Nine quantum particles joined as a tree with three leaves: bounds from springs

Nine distinguishable particles of mass 1 move in the two-dimensional continuum at zero total momentum. They are bonded along 12, 13, 15, 27, 34, 56, 78, 89, and H = Σpᵢ²/2mᵢ + Σ_bonds v(r), with ħ = 1. Bound the ground-state energy E for v = −1/r and v = r.

Bounds are rounded outwards (lower ones down, upper ones up), and the constants in their formulas in the safe direction. Percentages come from the printed numbers.

If the kinetic energy is at least Σap², with each p conjugate to its bond, then E is at least the sum of the lowest levels e(a) of ap² + v. The naive split divides each particle's 1/2m equally among its bonds. Any springs kr²/2 on the bonds give a split that wastes nothing: if their ground state has ⟨r²⟩ = D on a bond, then a = kD²/2 and p = Σₗ⟨rₗ·r⟩pₗ/⟨r²⟩ (optimized Hall–Post). In the tables D, a and e are rounded down in turn, and sums count each bond of a row. For k = 1 the normal modes' z = ω² solve (z² − 3z + 1)(z⁶ − 13z⁵ + 64z⁴ − 149z³ + 166z² − 77z + 9) = 0, and are 0.171, 0.382, 0.850, 1.68, 2.42, 2.62, 3.44, 4.44, so Σω = ΣD ≈ 10.4.
bonds | naive a | D | a
12 | 1/6 + 1/4 = 5/12 | 1.23860 | 0.76706
13, 15 | 1/6 + 1/4 = 5/12 | 1.25359 | 0.78574
27 | 1/4 + 1/4 = 1/2 | 1.27780 | 0.81638
34, 56 | 1/4 + 1/2 = 3/4 | 1.35490 | 0.91787
78 | 1/4 + 1/4 = 1/2 | 1.29264 | 0.83545
89 | 1/4 + 1/2 = 3/4 | 1.35799 | 0.92206

For v = −1/r, scaling gives e(a) = −1/a. The best springs obey k ∝ 1/D^(3/2), solved by iteration (0.09 s) and rounded.
bond | naive e | e at k = 1 | tuned k | D | a | e
12 | −2.4000 | −1.3037 | 1 | 1.2496 | 0.7807 | −1.2810
13 (×2) | −2.4000 | −1.2727 | 0.93 | 1.3101 | 0.7981 | −1.2530
27 | −2.0000 | −1.2250 | 0.88 | 1.3611 | 0.8151 | −1.2269
34 (×2) | −1.3334 | −1.0895 | 0.65 | 1.6639 | 0.8997 | −1.1115
78 | −2.0000 | −1.1970 | 0.8 | 1.4478 | 0.8384 | −1.1928
89 | −1.3334 | −1.0846 | 0.63 | 1.7000 | 0.9103 | −1.0986
Summing over bonds gives E ≥ −15.2002 (naive), −9.5347 (k = 1) and −9.5283 (tuned k). Parabolas α + 0.264 kr²/2 that touch v lie above it, so envelope theory gives Σα + Σω ≤ −7.1481 + 9.2768 × √0.264, and E ≤ −2.3815. A Gaussian with variances sD has ⟨H⟩ ≤ 2.3192/s − 8.3313/√s, so E ≤ −7.4821 at s = 0.31. Write it as exp(−ρ²/4s). Any function of this hyperradius ρ sees at most −0.57980∇² − 31.734/ρ in 16 dimensions, the operator that reproduces those terms, so E ≤ −7.7194. On a tree, a product of two-body ground states has no cross terms, so E ≤ 8 e(1) ≤ −8.0000.
Thus −9.5283 ≤ E ≤ −8.0000. Relative to the best upper bound, the three splits fall short by 90%, 19% and 19%, and the envelope misses by 70%. Tuning the springs closes under 1% of the gap left at k = 1.

For v = r, scaling gives e(a) ≥ 1.73721 a^(1/3). The best springs obey k ∝ 1/√D, solved by iteration (0.1 s) and rounded.
bond | naive e | e at k = 1 | tuned k | D | a | e
12 | 1.297 | 1.59023 | 1 | 1.24026 | 0.76912 | 1.59166
13 (×2) | 1.297 | 1.60304 | 0.99 | 1.26140 | 0.78760 | 1.60430
27 | 1.378 | 1.62361 | 0.98 | 1.29041 | 0.81592 | 1.62331
34 (×2) | 1.578 | 1.68828 | 0.94 | 1.39558 | 0.91539 | 1.68676
78 | 1.378 | 1.63616 | 0.97 | 1.31289 | 0.83598 | 1.63650
89 | 1.578 | 1.69085 | 0.94 | 1.39956 | 0.92062 | 1.68997
Summing over bonds gives E ≥ 11.381 (naive), 13.12349 (k = 1) and 13.12356 (tuned k). Parabolas α + 0.868 kr²/2 that touch v lie above it, so envelope theory gives Σα + Σω ≤ 4.760 + 10.216 × √0.868, and E ≤ 14.278. A Gaussian with variances sD has ⟨H⟩ ≤ 2.5539/s + 11.515 √s, so E ≤ 13.173 at s = 0.582. Functions of its hyperradius see at most −0.63848∇² + 2.9241 ρ in 16 dimensions, so E ≤ 13.164. On a tree, a product of two-body ground states has no cross terms, so E ≤ 8 e(1) ≤ 13.898, as e(1) ≤ 1.73722.
Thus 13.12356 ≤ E ≤ 13.164. Relative to the best upper bound, the three splits fall short by 14%, 0.31% and 0.31%, and the envelope misses by 8.5%. Tuning the springs closes under 1% of the gap left at k = 1.